Driven Jaynes–Cummings model: bounds on ⟨σz⟩

A doublet (σz = ±1, σ₊ = σ₋† = |↑⟩⟨↓|) couples to an untruncated oscillator a. In units of a's quantum,
H = a†a + 1.5σz + 0.8(aσ₊ + a†σ₋) + (σ₊ + σ₋).
Enclose ⟨σz⟩ in the lowest of the states that H connects to |0,↓⟩ (no quanta).

Bounds are rounded outwards (lower ones down, upper ones up), and pivots are rounded down. Widths come from the printed numbers.

aσ₊ annihilates |0,↓⟩, and σ₊ and a†σ₋ alternately generate |0,↓⟩, |0,↑⟩, |1,↓⟩, |1,↑⟩, |2,↓⟩, …. In this chain d(n) = ⟨n|H|n⟩ and β(n) = ⟨n−1|H|n⟩², counting sites from 0.
|j,↓⟩: d(2j) = j − 1.5, β(2j) = 0.64j.
|j,↑⟩: d(2j+1) = j + 1.5, β(2j+1) = 1.
Thus d = −1.5, 1.5, −0.5, 2.5, 0.5, 3.5, 1.5, 4.5, … and β = 0, 1, 0.64, 1, 1.28, 1, 1.92, 1, ….

The lowest state is a trial state for H + εσz, whose lowest level therefore obeys E(ε) ≤ E(0) + ε⟨σz⟩. So E(0) is needed from above, and E(±ε) from below. The state ψ = (100, −36, 26, −7, 4, −1) has Σψ² = 12038 and Σdψ² = −15000 + 1944 − 338 + 122.5 + 8 + 3.5 = −13260, and the links subtract 2(3600√1 + 936√0.64 + 182√1 + 28√1.28 + 4√1) ≥ 9132.9, so ⟨H⟩ ≤ (−13260 − 9132.9)/12038 ≤ −1.8601. Its own value of σz, (−10000 + 1296 − 676 + 49 − 16 + 1)/12038 ≈ −0.776, is no bound.

For ε = 0.05, d(2j) = j − 1.55 and d(2j+1) = j + 1.55. For any weight q > 0, a link can lower the energy by at most qψ(n)² + (β/q)ψ(n−1)², by a completed square. So H ≥ diag R, with R(n) = d(n) − q(n) − β(n+1)/q(n+1) and q(0) = 0. The weights q(2j) = 0.8j and q(2j+1) = 3.2 give
R(2j) = j − 1.55 − 0.8j − 0.3125 = 0.2j − 1.8625,
R(2j+1) = j + 1.55 − 3.2 − 0.8 = j − 2.45.
Beyond site 5, R(n) ≥ R(6) = −1.2625 ≥ x = −1.8995, so there the pivots of H − x, eliminated inwards by p(n) = d(n) − x − β(n+1)/p(n+1), are at least q(n). From q(6) = 2.4, rounding down:
p(5): 5.4495 − 1.92/2.4 → 4.6495
p(4): 2.3495 − 1/4.6495 → 2.1344
p(3): 4.4495 − 1.28/2.1344 → 3.8497
p(2): 1.3495 − 1/3.8497 → 1.0897
p(1): 3.4495 − 0.64/1.0897 → 2.8621
p(0): 0.3495 − 1/2.8621 → 0.0001
All are positive, so E(0.05) ≥ −1.8995.

For ε = −0.05, d(2j) = j − 1.45 and d(2j+1) = j + 1.45. The same q gives R(2j) = 0.2j − 1.7625 and R(2j+1) = j − 2.55. Beyond site 5, R(n) ≥ R(6) = −1.1625 ≥ x = −1.8219, and from q(6) = 2.4:
p(5): 5.2719 − 1.92/2.4 → 4.4719
p(4): 2.3719 − 1/4.4719 → 2.1482
p(3): 4.2719 − 1.28/2.1482 → 3.676
p(2): 1.3719 − 1/3.676 → 1.0998
p(1): 3.2719 − 0.64/1.0998 → 2.6899
p(0): 0.3719 − 1/2.6899 → 0.0001
So E(−0.05) ≥ −1.8219.

Hence ⟨σz⟩ ≥ (−1.8995 + 1.8601)/0.05 = −0.788 and ⟨σz⟩ ≤ (−1.8601 + 1.8219)/0.05 = −0.764. With more digits in the energies:
last site kept | ε | lower | upper | width/range of σz
2 | ±0.1 | −0.95 | −0.61 | 0.17
2 | ±0.01 | −2.30 | 0.73 | 1.5
2 | ±0.001 | −15.9 | 14.3 | 15
5 | ±0.1 | −0.789 | −0.763 | 0.013
5 | ±0.01 | −0.7813 | −0.7715 | 0.0049
5 | ±0.001 | −0.813 | −0.739 | 0.037
9 | ±0.1 | −0.788 | −0.763 | 0.013
9 | ±0.01 | −0.7777 | −0.7752 | 0.0013
9 | ±0.001 | −0.77655 | −0.77630 | 1.3e-4

The curvature −E″(0) ≈ 0.24 adds about 0.24|ε| to the width at small ε, while errors in the energies are divided by |ε|. From the row with last site 9 and ε = ±0.001, −0.77655 ≤ ⟨σz⟩ ≤ −0.77630.